# Squares built from the electrons' equations of motion: two C–C π bonds of the molecule C=CC(=C)O with its H6–C1–C2–C3 dihedral at 0°

The molecule C₄H₆O (SMILES C=CC(=C)O, with its heavy atoms numbered from the left), with its H6–C1–C2–C3 dihedral at 0°. Bond lengths in Å: C1–C2, C3–C4 1.33. We keep 4 electrons in 4 atom-centred combinations of RHF/6-31G* orbitals, and freeze the other 34. They are 1 = p(C1), 2 = p(C2), 3 = p(C3), 4 = p(C4). Only the Coulomb integrals (pp|qq) are kept, and the mean field of the others is included in h.

H = Σ h_pq E_pq + ½ Σ (pq|rs) (E_pq E_rs − δ_qr E_ps), where E_pq = a†_p↑ a_q↑ + a†_p↓ a_q↓. It is defined by these rounded integrals, in units of 10 millihartree, with h_pq = h_qp and (pq|rs) = (qp|rs) = (rs|pq). Any others are zero.
h11 = −103, h22 = −121, h33 = −118, h44 = −107, h12 = −15, h13 = 1, h14 = 1, h23 = −13, h24 = 1, h34 = −16
(11|11) = 61, (11|22) = 34, (11|33) = 20, (11|44) = 14, (22|22) = 63, (22|33) = 31, (22|44) = 20, (33|33) = 64, (33|44) = 34, (44|44) = 58

Proved bounds are rounded outwards, and the gaps between them come from the printed numbers. Means, estimates and other approximate numbers below are rounded one at a time, so a list of them can miss its exact total in the last digit, and one that shows as zero may just be small. The bounds and gains that are used to compare choices come from unrounded coefficients, so a proof with rounded ones can differ from them. Choices that are combined are tuned again together, so their gains do not simply add.

The aim is to bound the lowest energy E of 4 electrons from below, with one pair of squares for each spin orbital. Write a1 = a_1↑, s1↓ = 2 a†_1↓ a_1↓ − 1, z1 = E_11 − 1, T12 = E_12 + E_21 and |A|² = A†A. In these terms,
H = −296 − 4.5 z1 − 4.5 z2 − z3 − 10 z4 − 15 T12 + T13 + T14 − 13 T23 + T24 − 16 T34 + 30.5 z1² + 31.5 z2² + 32 z3² + 29 z4² + 34 z1 z2 + 20 z1 z3 + 14 z1 z4 + 31 z2 z3 + 20 z2 z4 + 34 z3 z4

## A trial state

For an upper bound use a Gutzwiller state ψ. Start from the determinant with these molecular orbitals, given as unnormalized combinations of orbitals 1 to 4:
two electrons in each of (10, 8, 2, −1) and (−1, 1, 6, 10)
Expand it in occupations of the original orbitals, and multiply each term by g_p for every doubly occupied p, with g = (0.5, 0.9, 0.9, 0.5).
Summing exactly over its determinants gives, after rounding,
⟨z⟩ ≈ (−0.04, 0.01, −0.12, 0.14), with the variances (0.31, 0.34, 0.34, 0.31)
⟨T12⟩ ≈ 1.77, ⟨T13⟩ ≈ 0.11, ⟨T14⟩ ≈ −0.52, ⟨T23⟩ ≈ 0.60, ⟨T24⟩ ≈ −0.04, ⟨T34⟩ ≈ 1.76
and E ≤ −340.72.

## The squares

The commutator [a_p, H] is a sum of hops h_pq a_q, plus a_p times the potential of the other electrons. Take an operator of that form, with adjustable coefficients:
B_p = (φ_p + Δ_p s_p↓) a_p + Σ f_pq a_q, with φ_p = v_p + Σ Λ_pq z_q, and both sums over q ≠ p.
If B_p were exactly [a_p, H − μN], and removing an electron from p and adding one to it each cost a sharp energy w, measured from the chemical potential μ, then w a_p + B_p and w a_p† − B_p† would both annihilate the ground state. Scaling w and B_p together only changes the weight of their squares, so our w needn't be that energy. So let G_p be (|w a_p + B_p|² + |w a_p† − B_p†|²)/4w, plus the same with the spins exchanged. Its terms with six fermion operators cancel, and expanding gives
G_p = w/2 + ½ Σ f_pq (1 − Λ_pq/2w) T_pq + Δ_p (2 z_p² − 1) + (1 + Δ_p/w) φ_p z_p + (Σ f_pq² + Δ_p² + φ_p²)/2w ≥ 0.
We allow an f_pq only where h_pq isn't zero. Then f_pq + f_qp ≈ 2 h_pq would pay for a whole hop, though it is usually best to pay for only part. Each Δ_p takes 2 Δ_p z_p² out of the repulsion, and the constant is least when w² ≈ Σ f_pq² + Δ_p² + v_p². Whatever hopping is left over can still be bounded by filling levels, and whatever repulsion is left over can be dropped, so long as it stays positive.

## Using only each orbital's own repulsion

Begin with every Λ = 0. For charges that add up to zero, the repulsion is at least about 11.8 Σ z², so equal Δ could be at most about 5.9. Tuning all the coefficients numerically, and keeping the best of five attempts after rounding, gives
w1 = 20.8, B1 = (1 + 10.8 s1↓) a1 − 17 a2 − 0.5 a3 + 5.2 a4
w2 = 6.4, B2 = (−0.2 + 2.2 s2↓) a2 − 5.3 a1 − 3 a3 − 0.1 a4
w3 = 23.4, B3 = (3.2 + 8 s3↓) a3 − 0.6 a1 − 11 a2 − 18.9 a4
w4 = 6.8, B4 = (−1.2 + 3.5 s4↓) a4 + 1.7 a1 − 0.1 a2 − 5.5 a3

Expanded and rounded, without the terms that round to zero, these give
G1 ≈ 10 + 1.5 z1 − 8.5 T12 − 0.3 T13 + 2.6 T14 + 21.6 z1²
G2 ≈ 4.3 − 0.3 z2 − 2.7 T12 − 1.5 T23 − 0.1 T24 + 4.4 z2²
G3 ≈ 15.5 + 4.3 z3 − 0.3 T13 − 5.5 T23 − 9.5 T34 + 16 z3²
G4 ≈ 3.3 − 1.8 z4 + 0.9 T14 − 0.1 T24 − 2.8 T34 + 7 z4²

What the unrounded G leave is
H − Σ G ≈ −329.2 − 6 z1 − 4.2 z2 − 5.3 z3 − 8.2 z4 − 3.9 T12 + 1.6 T13 − 2.5 T14 − 6 T23 + 1.1 T24 − 3.8 T34 + 8.9 z1² + 27.1 z2² + 16 z3² + 22 z4² + 34 z1 z2 + 20 z1 z3 + 14 z1 z4 + 31 z2 z3 + 20 z2 z4 + 34 z3 z4
Exact elimination shows that its quadratic part W(z), before rounding, is nonnegative for charges that add up to zero, so we can drop the square W(z − m), with the tuned centre m = (−0.07, 0.02, −0.02, 0.07), which has the same sum as z. With the unrounded coefficients, that leaves a constant of at least −307.77 and a matrix of terms in the E_pq whose eigenvalues, rounded down, are −12.28, −6.93, −6.89 and 4.64. Filling the lowest gives E ≥ −307.77 − 2·12.28 − 2·6.93 = −346.19.

The lower bound is at most 5.47 below the upper bound. Evaluating each nonnegative part in ψ shows where that slack lies.

| part | slack |
| --- | --- |
| G1 | 0.37 |
| G2 | 0.18 |
| G3 | 0.73 |
| G4 | 0.16 |
| the dropped square W(z − m) | 2.97 |
| the one-electron part, above its minimum | 1.04 |
| rounding of the total and of the rows above | 0.02 |

## Adding the other orbitals' charges

The Δ are limited by the patterns of charges on which W nearly vanishes, and it is smallest on about (−0.1, −0.3, 1.0, −0.6). These squares make each charge fluctuate, but say nothing about how different charges are correlated, so the bound acts as if they fluctuated together in the cheapest way. A term Λ_pq lets G_p limit the covariance of z_p and z_q, so it should help most where the covariance that the bound assumes is furthest from that in ψ. The table has every pair. The last column is the gain from allowing that pair's two Λ (computed, allowing several squares for each orbital, and not proved).

| pair | covariance that the bound assumes | in ψ | gain |
| --- | --- | --- | --- |
| 1–2 | −0.28 | −0.28 | 0.95 |
| 1–3 | 0.28 | −0.01 | 1.36 |
| 1–4 | −0.24 | −0.02 | 1.06 |
| 2–3 | −0.33 | −0.05 | 1.22 |
| 2–4 | 0.28 | −0.01 | 1.37 |
| 3–4 | −0.28 | −0.28 | 0.96 |

A pair can help with others though not alone, so we start from all those in the table, and leave out each in turn, smallest gain first, if 90% of their combined gain remains. With several squares still allowed, all the pairs in the table would together gain about 2.27, and 1–3, 1–4 and 2–4 alone give 2.26 of that. Tuning again as before, with just one G for each orbital, gives
w1 = 11.7, B1 = (0.7 + 6.5 s1↓ − 5.4 z3 − 5.7 z4) a1 − 9.4 a2 − 0.4 a3 + 2.5 a4
w2 = 18.3, B2 = (−0.2 + 7.3 s2↓ − 2.1 z4) a2 − 14.8 a1 − 8 a3 − 0.2 a4
w3 = 20.5, B3 = (2.9 + 7.5 s3↓ − 2.2 z1) a3 − 0.5 a1 − 8.9 a2 − 16.7 a4
w4 = 10.8, B4 = (−2.1 + 5.8 s4↓ − 5.7 z1 − 5.4 z2) a4 + 2.4 a1 − 0.1 a2 − 8.8 a3

Expanded and rounded, without the terms that round to zero, these give
G1 ≈ 5.2 + 1.1 z1 − 0.3 z3 − 0.3 z4 − 4.7 T12 − 0.2 T13 + 1.6 T14 + 13 z1² + 1.2 z3² + 1.4 z4² − 8.4 z1 z3 − 8.9 z1 z4 + 2.6 z3 z4
G2 ≈ 11 − 0.3 z2 − 7.4 T12 − 4 T23 − 0.1 T24 + 14.6 z2² + 0.1 z4² − 2.9 z2 z4
G3 ≈ 13.1 − 0.3 z1 + 4 z3 − 0.3 T13 − 4.5 T23 − 8.4 T34 + 0.1 z1² + 15 z3² − 3 z1 z3
G4 ≈ 5.2 + 1.1 z1 + 1.1 z2 − 3.2 z4 + 1.5 T14 − 0.1 T24 − 4.4 T34 + 1.5 z1² + 1.4 z2² + 11.6 z4² + 2.9 z1 z2 − 8.8 z1 z4 − 8.3 z2 z4

What the unrounded G leave is
H − Σ G ≈ −330.5 − 6.4 z1 − 5.3 z2 − 4.6 z3 − 6.5 z4 − 2.9 T12 + 1.5 T13 − 2.1 T14 − 4.6 T23 + 1.2 T24 − 3.3 T34 + 15.9 z1² + 15.6 z2² + 15.8 z3² + 15.9 z4² + 31.2 z1 z2 + 31.4 z1 z3 + 31.6 z1 z4 + 31 z2 z3 + 31.2 z2 z4 + 31.4 z3 z4
Exact elimination shows that its quadratic part W(z), before rounding, is nonnegative for charges that add up to zero, so we can drop the square W(z − m), with the tuned centre m = (0.32, −0.16, 0.03, −0.19), which has the same sum as z. With the unrounded coefficients, that leaves a constant of at least −308.02 and a matrix of terms in the E_pq whose eigenvalues, rounded down, are −10.78, −7.16, −7.15 and 2.52. Filling the lowest gives E ≥ −308.02 − 2·10.78 − 2·7.16 = −343.9.

The lower bound is at most 3.18 below the upper bound. Evaluating each nonnegative part in ψ shows where that slack lies.

| part | slack |
| --- | --- |
| G1 | 0.52 |
| G2 | 0.58 |
| G3 | 0.61 |
| G4 | 0.52 |
| the dropped square W(z − m) | 0.21 |
| the one-electron part, above its minimum | 0.74 |

## Result

So −343.90 ≤ E ≤ −340.72 is proved for this Hamiltonian. The window is 3.18 wide (about 32 millihartree). Diagonalizing in floating point gives E ≈ −340.96, which isn't part of the proof.

# The same method for two C–C π bonds of the molecule C=CC(=C)O with its H6–C1–C2–C3 dihedral at 80°

The molecule C₄H₆O (SMILES C=CC(=C)O, with its heavy atoms numbered from the left), turned about its C1–C2 bond so that the dihedral H6–C1–C2–C3 is 80° (from 0°). Bond lengths in Å: C1–C2, C3–C4 1.33. We keep 4 electrons in 4 atom-centred combinations of RHF/6-31G* orbitals, and freeze the other 34. They are 1 = p(C1), 2 = p(C2), 3 = p(C3), 4 = p(C4). Only the Coulomb integrals (pp|qq) are kept, and the mean field of the others is included in h.

H = Σ h_pq E_pq + ½ Σ (pq|rs) (E_pq E_rs − δ_qr E_ps), where E_pq = a†_p↑ a_q↑ + a†_p↓ a_q↓. It is defined by these rounded integrals, in units of 10 millihartree, with h_pq = h_qp and (pq|rs) = (qp|rs) = (rs|pq). Any others are zero.
h11 = −103, h22 = −120, h33 = −118, h44 = −106, h12 = −12, h13 = 1, h14 = 1, h23 = −14, h24 = 1, h34 = −16
(11|11) = 60, (11|22) = 33, (11|33) = 21, (11|44) = 14, (22|22) = 63, (22|33) = 32, (22|44) = 20, (33|33) = 64, (33|44) = 34, (44|44) = 58

The aim is to bound the lowest energy E of 4 electrons from below, with one pair of squares for each spin orbital. Write a1 = a_1↑, s1↓ = 2 a†_1↓ a_1↓ − 1, z1 = E_11 − 1, T12 = E_12 + E_21 and |A|² = A†A. In these terms,
H = −293 − 5 z1 − 3.5 z2 + z3 − 9 z4 − 12 T12 + T13 + T14 − 14 T23 + T24 − 16 T34 + 30 z1² + 31.5 z2² + 32 z3² + 29 z4² + 33 z1 z2 + 21 z1 z3 + 14 z1 z4 + 32 z2 z3 + 20 z2 z4 + 34 z3 z4

## A trial state

For an upper bound use a Gutzwiller state ψ. Start from the determinant with these molecular orbitals, given as unnormalized combinations of orbitals 1 to 4:
two electrons in each of (10, 7, 2, 0) and (−2, 1, 6, 10)
Expand it in occupations of the original orbitals, and multiply each term by g_p for every doubly occupied p, with g = (0.4, 0.8, 0.9, 0.5).
Summing exactly over its determinants gives, after rounding,
⟨z⟩ ≈ (0.03, −0.03, −0.13, 0.12), with the variances (0.25, 0.28, 0.34, 0.31)
⟨T12⟩ ≈ 1.64, ⟨T13⟩ ≈ 0.03, ⟨T14⟩ ≈ −0.53, ⟨T23⟩ ≈ 0.62, ⟨T24⟩ ≈ 0.06, ⟨T34⟩ ≈ 1.75
and E ≤ −333.34.

## Using only each orbital's own repulsion

Begin with every Λ = 0. For charges that add up to zero, the repulsion is at least about 11.8 Σ z², so equal Δ could be at most about 5.9. Tuning all the coefficients numerically, and keeping the best of five attempts after rounding, gives
w1 = 17.5, B1 = (0.3 + 10.7 s1↓) a1 − 13.1 a2 − 0.4 a3 + 4.5 a4
w2 = 6.5, B2 = (−0.1 + 2.6 s2↓) a2 − 4.9 a1 − 3.4 a3 − 0.2 a4
w3 = 23.9, B3 = (3.5 + 7.7 s3↓) a3 − 0.6 a1 − 12.6 a2 − 18.7 a4
w4 = 6.6, B4 = (−1.2 + 3.7 s4↓) a4 + 1.7 a1 − 0.2 a2 − 5.2 a3

Expanded and rounded, without the terms that round to zero, these give
G1 ≈ 6.8 + 0.5 z1 − 6.6 T12 − 0.2 T13 + 2.3 T14 + 21.4 z1²
G2 ≈ 3.9 − 0.1 z2 − 2.5 T12 − 1.7 T23 − 0.1 T24 + 5.2 z2²
G3 ≈ 16.4 + 4.6 z3 − 0.3 T13 − 6.3 T23 − 9.4 T34 + 15.4 z3²
G4 ≈ 3 − 1.9 z4 + 0.9 T14 − 0.1 T24 − 2.6 T34 + 7.4 z4²

What the unrounded G leave is
H − Σ G ≈ −323.1 − 5.5 z1 − 3.4 z2 − 3.6 z3 − 7.1 z4 − 3 T12 + 1.5 T13 − 2.1 T14 − 6 T23 + 1.2 T24 − 4.1 T34 + 8.6 z1² + 26.3 z2² + 16.6 z3² + 21.6 z4² + 33 z1 z2 + 21 z1 z3 + 14 z1 z4 + 32 z2 z3 + 20 z2 z4 + 34 z3 z4
Exact elimination shows that its quadratic part W(z), before rounding, is nonnegative for charges that add up to zero, so we can drop the square W(z − m), with the tuned centre m = (−0.05, 0.01, −0.02, 0.06), which has the same sum as z. With the unrounded coefficients, that leaves a constant of at least −304.95 and a matrix of terms in the E_pq whose eigenvalues, rounded down, are −10.99, −6.31, −6.22 and 5.29. Filling the lowest gives E ≥ −304.95 − 2·10.99 − 2·6.31 = −339.55.

The lower bound is at most 6.21 below the upper bound.

| part | slack |
| --- | --- |
| G1 | 0.28 |
| G2 | 0.31 |
| G3 | 1.01 |
| G4 | 0.22 |
| the dropped square W(z − m) | 2.86 |
| the one-electron part, above its minimum | 1.51 |
| rounding of the total and of the rows above | 0.02 |

## Adding the other orbitals' charges

The Δ are limited by the patterns of charges on which W nearly vanishes, and it is smallest on about (−0.5, 0.0, 1.0, −0.5). The table has every pair. The last column is the gain from allowing that pair's two Λ (computed, allowing several squares for each orbital, and not proved).

| pair | covariance that the bound assumes | in ψ | gain |
| --- | --- | --- | --- |
| 1–2 | −0.24 | −0.22 | 0.97 |
| 1–3 | 0.24 | −0.01 | 1.21 |
| 1–4 | −0.20 | −0.02 | 0.88 |
| 2–3 | −0.31 | −0.05 | 1.06 |
| 2–4 | 0.25 | −0.01 | 1.27 |
| 3–4 | −0.27 | −0.28 | 1.05 |

A pair can help with others though not alone, so we start from all those in the table, and leave out each in turn, smallest gain first, if 90% of their combined gain remains. With several squares still allowed, all the pairs in the table would together gain about 2.17, and 2–4 and 3–4 alone give 2.00 of that. Tuning again as before, with just one G for each orbital, gives
w1 = 14.7, B1 = (0.2 + 9.5 s1↓) a1 − 10.9 a2 − 0.4 a3 + 2.7 a4
w2 = 10.4, B2 = (0.2 + 4.6 s2↓ − 2.8 z4) a2 − 7.7 a1 − 5.2 a3 − 0.3 a4
w3 = 24.8, B3 = (3.4 + 10.1 s3↓ + 5.9 z4) a3 − 0.7 a1 − 12.4 a2 − 17.1 a4
w4 = 18.6, B4 = (−2.8 + 12.3 s4↓ − 0.8 z2 + 7.4 z3) a4 + 3.4 a1 − 0.4 a2 − 11.6 a3

Expanded and rounded, without the terms that round to zero, these give
G1 ≈ 5.2 + 0.3 z1 − 5.5 T12 − 0.2 T13 + 1.4 T14 + 19 z1²
G2 ≈ 5.8 + 0.3 z2 − 0.1 z4 − 3.9 T12 − 2.6 T23 − 0.2 T24 + 9.2 z2² + 0.4 z4² − 4 z2 z4
G3 ≈ 13.6 + 4.8 z3 + 0.8 z4 − 0.4 T13 − 6.2 T23 − 7.5 T34 + 20.2 z3² + 0.7 z4² + 8.3 z3 z4
G4 ≈ 5.2 + 0.1 z2 − 1.1 z3 − 4.7 z4 + 1.7 T14 − 0.2 T24 − 4.6 T34 + 1.5 z3² + 24.6 z4² − 0.3 z2 z3 − 1.3 z2 z4 + 12.3 z3 z4

What the unrounded G leave is
H − Σ G ≈ −322.8 − 5.3 z1 − 3.9 z2 − 2.7 z3 − 5.1 z4 − 2.7 T12 + 1.6 T13 − 2.1 T14 − 5.2 T23 + 1.4 T24 − 3.8 T34 + 11 z1² + 22.3 z2² + 10.3 z3² + 3.3 z4² + 33 z1 z2 + 21 z1 z3 + 14 z1 z4 + 32.3 z2 z3 + 25.4 z2 z4 + 13.4 z3 z4
Exact elimination shows that its quadratic part W(z), before rounding, is nonnegative for charges that add up to zero, so we can drop the square W(z − m), with the tuned centre m = (0.07, 0.01, −0.03, −0.05), which has the same sum as z. With the unrounded coefficients, that leaves a constant of at least −307.85 and a matrix of terms in the E_pq whose eigenvalues, rounded down, are −9.3, −5.54, −5.45 and 5.32. Filling the lowest gives E ≥ −307.85 − 2·9.3 − 2·5.54 = −337.53.

The lower bound is at most 4.19 below the upper bound.

| part | slack |
| --- | --- |
| G1 | 0.36 |
| G2 | 0.62 |
| G3 | 1.01 |
| G4 | 0.75 |
| the dropped square W(z − m) | 0.16 |
| the one-electron part, above its minimum | 1.28 |
| rounding of the total and of the rows above | 0.01 |

## Result

So −337.53 ≤ E ≤ −333.34 is proved for this Hamiltonian. The window is 4.19 wide (about 42 millihartree). Diagonalizing in floating point gives E ≈ −333.66, which isn't part of the proof.

# The same method for the out-of-plane π electrons of the molecule C=C=C=N

The molecule C₃H₃N (SMILES C=C=C=N, with its heavy atoms numbered from the left). Bond lengths in Å: C1–C2 1.31; C3–N 1.23. We keep 4 electrons in 4 atom-centred combinations of RHF/6-31G* orbitals, and freeze the other 24. They are 1 = p(C1), 2 = p(C2), 3 = p(C3), 4 = p(N). Only the Coulomb integrals (pp|qq) are kept, and the mean field of the others is included in h.

H = Σ h_pq E_pq + ½ Σ (pq|rs) (E_pq E_rs − δ_qr E_ps), where E_pq = a†_p↑ a_q↑ + a†_p↓ a_q↓. It is defined by these rounded integrals, in units of 5 millihartree, with h_pq = h_qp and (pq|rs) = (qp|rs) = (rs|pq). Any others are zero.
h11 = −206, h22 = −245, h33 = −257, h44 = −255, h12 = −32, h13 = 6, h14 = −1, h23 = −36, h24 = 8, h34 = −37
(11|11) = 123, (11|22) = 69, (11|33) = 39, (11|44) = 27, (22|22) = 129, (22|33) = 69, (22|44) = 41, (33|33) = 131, (33|44) = 75, (44|44) = 145

The aim is to bound the lowest energy E of 4 electrons from below, with one pair of squares for each spin orbital. Write a1 = a_1↑, s1↓ = 2 a†_1↓ a_1↓ − 1, z1 = E_11 − 1, T12 = E_12 + E_21 and |A|² = A†A. In these terms,
H = −643 − 9.5 z1 − 1.5 z2 − 8.5 z3 − 39.5 z4 − 32 T12 + 6 T13 − T14 − 36 T23 + 8 T24 − 37 T34 + 61.5 z1² + 64.5 z2² + 65.5 z3² + 72.5 z4² + 69 z1 z2 + 39 z1 z3 + 27 z1 z4 + 69 z2 z3 + 41 z2 z4 + 75 z3 z4

## A trial state

For an upper bound use a Gutzwiller state ψ. Start from the determinant with these molecular orbitals, given as unnormalized combinations of orbitals 1 to 4:
two electrons in each of (−7, 3, 27, 50) and (50, 36, 13, −2)
Expand it in occupations of the original orbitals, and multiply each term by g_p for every doubly occupied p, with g = (0.4, 0.95, 0.95, 0.45).
Summing exactly over its determinants gives, after rounding,
⟨z⟩ ≈ (−0.05, 0.00, −0.10, 0.15), with the variances (0.28, 0.32, 0.35, 0.30)
⟨T12⟩ ≈ 1.68, ⟨T13⟩ ≈ 0.17, ⟨T14⟩ ≈ −0.54, ⟨T23⟩ ≈ 0.68, ⟨T24⟩ ≈ −0.10, ⟨T34⟩ ≈ 1.71
and E ≤ −747.98.

## Using only each orbital's own repulsion

Begin with every Λ = 0. For charges that add up to zero, the repulsion is at least about 22.2 Σ z², so equal Δ could be at most about 11.1. Tuning all the coefficients numerically, and keeping the best of five attempts after rounding, gives
w1 = 41.3, B1 = (4.7 + 24.1 s1↓) a1 − 31.7 a2 − 3.3 a3 + 10.2 a4
w2 = 4.2, B2 = (0.2 + 1.6 s2↓) a2 − 3.2 a1 − 2.2 a3 + 0.1 a4
w3 = 45, B3 = (4.7 + 15.8 s3↓) a3 − 3.6 a1 − 23.5 a2 − 34.7 a4
w4 = 16.7, B4 = (−4.6 + 9.5 s4↓) a4 + 4.1 a1 + 0.5 a2 − 12.9 a3

Expanded and rounded, without the terms that round to zero, these give
G1 ≈ 17.4 + 7.4 z1 − 15.9 T12 − 1.7 T13 + 5.1 T14 + 48.2 z1²
G2 ≈ 2.6 + 0.3 z2 − 1.6 T12 − 1.1 T23 + 0.1 T24 + 3.2 z2²
G3 ≈ 29.4 + 6.4 z3 − 1.8 T13 − 11.8 T23 − 17.4 T34 + 31.6 z3²
G4 ≈ 7.7 − 7.2 z4 + 2.1 T14 + 0.3 T24 − 6.5 T34 + 19 z4²

What the unrounded G leave is
H − Σ G ≈ −700.1 − 16.9 z1 − 1.8 z2 − 14.9 z3 − 32.3 z4 − 14.6 T12 + 9.5 T13 − 8.2 T14 − 23.2 T23 + 7.7 T24 − 13.2 T34 + 13.3 z1² + 61.3 z2² + 33.9 z3² + 53.5 z4² + 69 z1 z2 + 39 z1 z3 + 27 z1 z4 + 69 z2 z3 + 41 z2 z4 + 75 z3 z4
Exact elimination shows that its quadratic part W(z), before rounding, is nonnegative for charges that add up to zero, so we can drop the square W(z − m), with the tuned centre m = (−0.08, −0.01, −0.11, 0.2), which has the same sum as z. With the unrounded coefficients, that leaves a constant of at least −641.64 and a matrix of terms in the E_pq whose eigenvalues, rounded down, are −36.34, −25.02, −24.82 and 26.78. Filling the lowest gives E ≥ −641.64 − 2·36.34 − 2·25.02 = −764.36.

The lower bound is at most 16.38 below the upper bound.

| part | slack |
| --- | --- |
| G1 | 0.81 |
| G2 | 0.19 |
| G3 | 1.92 |
| G4 | 0.57 |
| the dropped square W(z − m) | 8.42 |
| the one-electron part, above its minimum | 4.46 |
| rounding of the total and of the rows above | 0.01 |

## Adding the other orbitals' charges

The Δ are limited by the patterns of charges on which W nearly vanishes, and it is smallest on about (0.2, −0.5, 1.0, −0.6). The table has every pair. The last column is the gain from allowing that pair's two Λ (computed, allowing several squares for each orbital, and not proved).

| pair | covariance that the bound assumes | in ψ | gain |
| --- | --- | --- | --- |
| 1–2 | −0.25 | −0.24 | 2.39 |
| 1–3 | 0.25 | −0.01 | 3.74 |
| 1–4 | −0.20 | −0.02 | 2.84 |
| 2–3 | −0.31 | −0.06 | 3.28 |
| 2–4 | 0.25 | −0.01 | 3.86 |
| 3–4 | −0.26 | −0.27 | 2.55 |

A pair can help with others though not alone, so we start from all those in the table, and leave out each in turn, smallest gain first, if 90% of their combined gain remains. With several squares still allowed, all the pairs in the table would together gain about 5.95, and 1–3, 2–3 and 2–4 alone give 5.39 of that. Tuning again as before, with just one G for each orbital, gives
w1 = 34.9, B1 = (3.4 + 22.1 s1↓ − 2 z3) a1 − 26.1 a2 − 2.5 a3 + 6.2 a4
w2 = 16, B2 = (2.3 + 6.1 s2↓ − 9.7 z3 − 12.3 z4) a2 − 12 a1 − 10.5 a3 + 0.5 a4
w3 = 17.9, B3 = (0.5 + 5.5 s3↓ − 15.1 z1 − 12.6 z2) a3 − 1.8 a1 − 12.1 a2 − 13.9 a4
w4 = 43.6, B4 = (−12.8 + 25.7 s4↓ − 3.7 z2) a4 + 7.8 a1 + a2 − 33.7 a3

Expanded and rounded, without the terms that round to zero, these give
G1 ≈ 12.9 + 5.6 z1 − 0.2 z3 − 13.1 T12 − 1.3 T13 + 3.1 T14 + 44.2 z1² + 0.1 z3² − 3.3 z1 z3
G2 ≈ 11.2 + 3.2 z2 − 1.4 z3 − 1.8 z4 − 6 T12 − 6.8 T23 + 0.3 T24 + 12.2 z2² + 2.9 z3² + 4.7 z4² − 13.4 z2 z3 − 17 z2 z4 + 7.5 z3 z4
G3 ≈ 13.9 − 0.4 z1 − 0.4 z2 + 0.7 z3 − 1.3 T13 − 8.2 T23 − 7 T34 + 6.4 z1² + 4.4 z2² + 11 z3² + 10.6 z1 z2 − 19.7 z1 z3 − 16.5 z2 z3
G4 ≈ 19.3 + 1.1 z2 − 20.3 z4 + 3.9 T14 + 0.5 T24 − 16.9 T34 + 0.2 z2² + 51.4 z4² − 5.9 z2 z4

What the unrounded G leave is
H − Σ G ≈ −700.3 − 14.6 z1 − 5.4 z2 − 7.6 z3 − 17.4 z4 − 13 T12 + 8.6 T13 − 8 T14 − 21 T23 + 7.1 T24 − 13.2 T34 + 10.9 z1² + 47.7 z2² + 51.5 z3² + 16.4 z4² + 58.4 z1 z2 + 62 z1 z3 + 27 z1 z4 + 98.9 z2 z3 + 63.9 z2 z4 + 67.5 z3 z4
Exact elimination shows that its quadratic part W(z), before rounding, is nonnegative for charges that add up to zero, so we can drop the square W(z − m), with the tuned centre m = (0.21, −0.14, −0.04, −0.03), which has the same sum as z. With the unrounded coefficients, that leaves a constant of at least −627.52 and a matrix of terms in the E_pq whose eigenvalues, rounded down, are −38.42, −27.22, −27.21 and 20.08. Filling the lowest gives E ≥ −627.52 − 2·38.42 − 2·27.22 = −758.8.

The lower bound is at most 10.82 below the upper bound.

| part | slack |
| --- | --- |
| G1 | 1.21 |
| G2 | 1.78 |
| G3 | 1.86 |
| G4 | 2.02 |
| the dropped square W(z − m) | 0.21 |
| the one-electron part, above its minimum | 3.74 |

## Result

So −758.80 ≤ E ≤ −747.98 is proved for this Hamiltonian. The window is 10.82 wide (about 54 millihartree). Diagonalizing in floating point gives E ≈ −748.75, which isn't part of the proof.